Ising model on the three-layer fcc(111) film, with J₁, J₁′, J₁″, W and h

The infinite three-layer fcc(111) film consists of the integer points (x, y, z) with x − y ≡ z mod 3 and z = 0, 2 (type A) or 1 (type B), with metric R² = x² + xy + y² + 2z². Each site has a spin σ = ±1, and H = Σ J σᵢσⱼ + Σ W σᵢσⱼσₖ − Σ h σᵢ, counting each pair once, with couplings labelled by symmetry class. W acts on every image of the equilateral triangle (0,0,0), (1,1,0), (1,0,1) (2 per site).

class | R² | example | pairs per site
1 | 3 | (0,0,0) to (1,1,0), A–A | 2
1′ | 3 | (0,0,0) to (1,0,1), A–B | 2
1″ | 3 | (1,0,1) to (0,2,1), B–B | 1

Bound the ground-state energy per site, E₀, for (J₁, J₁′, J₁″, W, h) = (−4, 1, 4, 2, 1), (3, 1, 1, 1, 10) and (4, 1, 1, −2, 1).

With spatial averages M = ⟨σ⟩, C = ⟨σᵢσⱼ⟩ and T = ⟨σᵢσⱼσₖ⟩, the energy per site is E = 2J₁C₁ + 2J₁′C₁′ + J₁″C₁″ + 2WT − (2/3)hM_A − (1/3)hM_B. An inequality that holds in every state of a small cluster can be averaged over all the cluster's symmetry images. That makes it a linear constraint on these moments in any configuration, periodic or not. Below, a, b, c, … are the values on a cluster's sites, in order, and brackets give the classes of their pairs. Each step adds a constraint that the last optimum violates, and minimizes E again. The steps were picked from a wider search, with the final certificate known.

For (−4, 1, 4, 2, 1), E = −(2/3)M_A − (1/3)M_B − 8C₁ + 2C₁′ + 4C₁″ + 4T. Term by term, E ≥ −19 at the moments (M_A, M_B, C₁, C₁′, C₁″, T) = (1, 1, 1, −1, −1, −1).
On the pair a (0,0,0), b (1,0,1) [types AB; in class 1′], L₁ = ⟨(1−a)(1−b)⟩ = 1 − M_A − M_B + C₁′ ≥ 0. It was −2 at the last optimum; now linear programming gives E ≥ −55/3 at (1, −1, 1, −1, −1, −1).
On (1,0,1), (0,2,1) [types BB; in class 1″], L₂ = ⟨(1+a)(1+b)⟩ = 1 + 2M_B + C₁″ ≥ 0. It was −2; now E ≥ −18 at (0, 0, 1, −1, −1, −1).
On the equilateral triangle a (1,0,1), b (2,1,1), c (0,2,1) [types BBB; all pairs in class 1″], ⟨(a+b+c)²⟩ = 3 + 6C₁″ ≥ 1, as the sum is odd, so L₃ = 1 + 3C₁″ ≥ 0. It was −2; now E ≥ −139/9 at (1/3, −1/3, 1, −1, −1/3, −1).
On (0,0,0), (0,−1,1), (1,0,1) [types ABB; ab, ac in class 1′; bc in 1″], (a+b+c)² ≥ 1 gives L₄ = 1 + 2C₁′ + C₁″ ≥ 0. It was −4/3; now E ≥ −131/9 at (1, −1/3, 1, −1/3, −1/3, −1).
On (0,0,0), (1,1,0), (1,0,1) [types AAB; ab in class 1; abc in T], ⟨(1−a)(1+b)(1−c) + (1+a)(1−b)(1−c)⟩ = 2 − 2M_B − 2C₁ + 2T, so L₅ = 1 − M_B − C₁ + T ≥ 0. It was −2/3; now E ≥ −107/9 at (1, −1/3, 1, −1/3, −1/3, −1/3).
The certificate is E + 107/9 = (2/3)L₁ + (13/6)L₂ + (7/18)L₃ + (2/3)L₄ + 4L₅ + 4(1 − C₁), in which no term is negative. From above, a search of periodic cells suggests σ = −1 only where 3x + z ≡ 1, 4 mod 9 (9-site cell). Per cell 0 of 18, 12 of 18 and 6 of 9 pairs are antiparallel, which matches the optimum, so E₀ = −107/9.
Relative to the ordering energy (a uniformly random configuration’s energy minus this one’s), 107/9, the gap went 60%, 54%, 51%, 30%, 22%, 0, and dropping one constraint reopens it to 21% (L₂), 6.5% (L₃), 7.5% (L₄) or 22% (L₅). Dropping just L₁ costs nothing. For general couplings the multipliers are 2h/3 on L₁, (6W + h)/6 on L₂, (6J₁″ + h − 6J₁′ − 6W)/18 on L₃, (3J₁′ − h)/3 on L₄, 2W on L₅ and −2J₁ − 2W on (1 − C₁). Varying h alone, the proof holds for 0 ≤ h ≤ 3.

For (3, 1, 1, 1, 10), E = −(20/3)M_A − (10/3)M_B + 6C₁ + 2C₁′ + C₁″ + 2T. With L₁ to L₅, E ≥ −49/3 at (1, 1, −1, 1, −1/3, −1).
On (0,0,0), (1,1,0) [types AA; in class 1], L₆ = ⟨(1−a)(1−b)⟩ = 1 − 2M_A + C₁ ≥ 0. It was −2; now E ≥ −35/3 at (0, 1, −1, 0, −1/3, −1).
On the sites of L₂, L₇ = ⟨(1−a)(1−b)⟩ = 1 − 2M_B + C₁″ ≥ 0. It was −4/3; now E ≥ −32/3 at (0, 1/2, −1, −1/2, 0, −1).
On (2,−1,0), (0,0,0), (1,1,0) [types AAA; all pairs in class 1], (a+b+c)² ≥ 1 gives L₈ = 1 + 3C₁ ≥ 0. It was −2; now E ≥ −25/3 at (1/3, 1/3, −1/3, −1/3, −1/3, −1).
On the regular tetrahedron a (2,−1,0), b (0,0,0), c (1,1,0), d (1,0,1) [types AAAB; ab, ac, bc in 1; ad, bd, cd in 1′], ⟨(a+b+c+d−1)²⟩ = 5 − 6M_A − 2M_B + 6C₁ + 6C₁′ ≥ 1, so L₉ = 2 − 3M_A − M_B + 3C₁ + 3C₁′ ≥ 0. It was −4/3; now E ≥ −67/9 at (1/3, 1/3, −1/3, 1/9, −1/3, −1).
On (0,0,0), (1,1,0), (1,0,1) [types AAB; ab in 1; ac, bc in 1′; abc in T], L₁₀ = ⟨(1−a)(1−b)(1+c)⟩ = 1 − 2M_A + M_B + C₁ − 2C₁′ + T ≥ 0. It was −8/9; now E ≥ −59/9 at (1/3, 1, −1/3, 1/3, 1, −1/3).
The certificate is E + 59/9 = (5/6)L₅ + L₇ + (4/9)L₈ + (13/9)L₉ + (7/6)L₁₀ + (2/9)(1 − M_B). Take σ = −1 only where 3x + z ≡ 0, 5 mod 9 (9-site cell). Per cell 12 of 18, 6 of 18 and 0 of 9 pairs are antiparallel, which matches the optimum, so E₀ = −59/9.
Relative to the ordering energy, 59/9, the gap went 149%, 78%, 63%, 27%, 14%, 0, and dropping one constraint reopens it to 8.5% (L₅), 20% (L₇), 14% (L₈), 27% (L₉) or 14% (L₁₀). As C₁″ = 1 + L₇ − 2(1 − M_B), and C₁″ ≤ 1 always, any configuration within ε of E₀ has 1 − 9ε ≤ C₁″ ≤ 1.

For (4, 1, 1, −2, 1), E = −(2/3)M_A − (1/3)M_B + 8C₁ + 2C₁′ + C₁″ − 4T. With L₁ to L₁₀, E ≥ −208/27 at (−1/9, 1/3, −1/3, −1/3, −1/3, 1).
On the sites of L₁₀, L₁₁ = ⟨(1−a)(1−b)(1−c)⟩ = 1 − 2M_A − M_B + C₁ + 2C₁′ − T ≥ 0. It was −10/9; now E ≥ −22/3 at (−1/3, −1/3, −1/3, −1/3, −1/3, 1).
On the regular tetrahedron a (0,0,0), b (0,−1,1), c (1,0,1), d (−1,1,1) [types ABBB; ab, ac, ad in 1′; bc, bd, cd in 1″], ⟨(a+b+c+d+1)²⟩ = 5 + 2M_A + 6M_B + 6C₁′ + 6C₁″ ≥ 1, so L₁₂ = 2 + M_A + 3M_B + 3C₁′ + 3C₁″ ≥ 0. It was −4/3, but (−3/5, 1/5, −1/3, −1/3, −1/3, 1) still reaches −22/3.
On the regular tetrahedron a (2,−1,0), b (0,0,0), c (1,1,0), d (1,0,1) [types AAAB; ab, ac, bc in class 1; abd, acd, bcd in T], ⟨(1−a)(1−b)(1−c)(1−d) + (1+a)(1+b)(1+c)(1−d)⟩ = 2 − 2M_B + 6C₁ − 6T, so L₁₃ = 1 − M_B + 3C₁ − 3T ≥ 0. It was −16/5; now E ≥ −4 at (0, −1, −1/3, −2/3, 1, 1/3).
On (0,0,0), (1,1,0), (1,0,1) [types AAB; ab in 1; ac, bc in 1′], (a+b+c)² ≥ 1 gives L₁₄ = 1 + C₁ + 2C₁′ ≥ 0. It was −2/3; now E ≥ −58/15 at (1/5, −3/5, −1/3, −1/3, 1/5, 1/5).
The certificate is E + 58/15 = (3/10)L₂ + (19/15)L₈ + (9/20)L₁₁ + (7/30)L₁₂ + (71/60)L₁₃ + (1/5)L₁₄. Take σ = +1 only where 4x − y ≡ 0, 2, 3, 5, 8, 10, 12 mod 15 (15-site cell). Per cell 20 of 30, 20 of 30 and 6 of 15 pairs are antiparallel, which matches the optimum, so E₀ = −58/15.
Relative to the ordering energy, 58/15, the gap went 99%, 90%, 90%, 3.4%, 0, and dropping one constraint reopens it to 3.4% (L₂), 45% (L₈), 5.4% (L₁₂), 90% (L₁₃) or 3.4% (L₁₄). Dropping just L₁₁ costs nothing. The simpler choice of σ = −1 only where 3x + z ≡ 0, 1, 4, 8 mod 9 (9-site cell) has moments (1/3, −1/3, −1/3, −1/9, −1/3, 1/9), so the certificate's nonzero term is L₁₄ = 4/9, and it lies (1/5)·(4/9) = 4/45 above the lower bound.

The searches whose results were kept took 0.7 s.